Charge transfer with three strictly correlated electrons on 10 sites of a square lattice

A finite lattice model has three electrons, at most two per site. The sites are A (0,0), B (0,1), C (1,1), D (2,1), E (0,2), F (1,2), G (2,2), H (3,2), J (1,3), K (3,3):

  A
  B C D
  E F G H
    J   K

The softened Coulomb pair energy 120/(r + 1) is rounded to w = 60, 50, 40, 37, 31, 30, 29, 26, 23 at squared distances r² = 1, 2, 4, 5, 8, 9, 10, 13, 18. A pair on one site has w = 120. For 0 ≤ x ≤ 0.5 the mean occupations are ρ = A 0.2, B 0.3, C 0.4, D 0.4, E 0.3, F 0.4, G 0.5 − x, H 0.2, J 0.3, K x. A plan is a mixture of configurations (lists of occupied sites) with these means, and V(x) is the least mean repulsion of any plan.

The pair energies are
    A   B   C   D   E   F   G   H   J   K
A 120  60  50  37  40  37  31  26  29  23
B     120  60  40  60  50  37  29  37  26
C         120  60  50  60  50  37  40  31
D             120  37  50  60  50  37  37
E                 120  60  40  30  50  29
F                     120  60  40  60  37
G                         120  60  50  50
H                             120  37  60
J                                 120  40
K                                     120

Lower bounds. For a potential u on the sites, let c be the least of repulsion minus summed u over the 210 configurations. Averaging over a plan gives V(x) ≥ c + Σ u_i ρ_i(x), a line of slope u_K − u_G. Each u below is optimal at the stated x, and a configuration that attains c is in brackets.
1. At x = 0, u = (0, 16, 34, 31, 16, 38, 38, 13, 15, 3) has c = 128 − 76 = 52 (AFG) and Σuρ = 76.9 − 35x, so V ≥ 128.9 − 35x.
2. At x = 0.5, u = (0, 16, 31, 24, 16, 34, 33, 9, 14, 3) has c = 103 − 43 = 60 (AFH) and Σuρ = 67.7 − 30x, so V ≥ 127.7 − 30x.
3. Lines 1 and 2 cross at x = 0.24, where u = (0, 16, 33, 29, 16, 37, 37, 12, 15, 4) has c = 128 − 74 = 54 (AFG) and Σuρ = 74.6 − 33x, so V ≥ 128.6 − 33x.
4. Lines 1 and 3 cross at x = 0.15, where u = (0, 16, 34, 30, 15, 37, 37, 12, 14, 3) has c = 128 − 74 = 54 (AFG) and Σuρ = 74.8 − 34x, so V ≥ 128.8 − 34x.

Upper bounds. At both ends, and wherever the highest line changes, a plan attains it:
x = 0: 0.3 BDJ + 0.2 AFG + 0.2 CEG + 0.2 CFH + 0.1 DEG costs 0.3·114 + 0.2·128 + 0.2·140 + 0.2·137 + 0.1·137 = 128.9.
Lines 1 and 4, x = 0.1: 0.3 BDJ + 0.3 CEG + 0.1 AFG + 0.1 AFH + 0.1 CFH + 0.1 DFK costs 0.3·114 + 0.3·140 + 0.1·128 + 0.1·103 + 0.1·137 + 0.1·124 = 125.4.
Lines 4 and 3, x = 0.2: 0.3 BDJ + 0.3 CEG + 0.2 AFH + 0.1 CFK + 0.1 DFK costs 0.3·114 + 0.3·140 + 0.2·103 + 0.1·128 + 0.1·124 = 122.
Lines 3 and 2, x = 0.9/3 = 0.3: 0.3 BDJ + 0.2 AFH + 0.2 CEG + 0.2 CFK + 0.1 DEK costs 0.3·114 + 0.2·103 + 0.2·140 + 0.2·128 + 0.1·103 = 118.7.
x = 0.5: 0.3 BDJ + 0.2 AFH + 0.2 CEK + 0.2 CFK + 0.1 DEK costs 0.3·114 + 0.2·103 + 0.2·110 + 0.2·128 + 0.1·103 = 112.7.
Mixing neighbouring plans attains it in between, so V is exact throughout. Its greatest sag below its end-to-end chord is 0.48, and relative to that the largest gap was 38% with 2 lines and 10% with 3.

At a kink two potentials are optimal, so their difference stops a combination of counts n from fluctuating:
x | slope | in every optimal plan
0.1 | −35 → −34 | n(ABCK) = 1
0.2 | −34 → −33 | n(EJK) − n(CD) = 0
0.3 | −33 → −30 | 5n(D) + 4n(G) + 3n(FH) + 2n(C) + n(JK) = 6
For any bias b between −33 and −30, V(x) − bx is least at x = 0.3.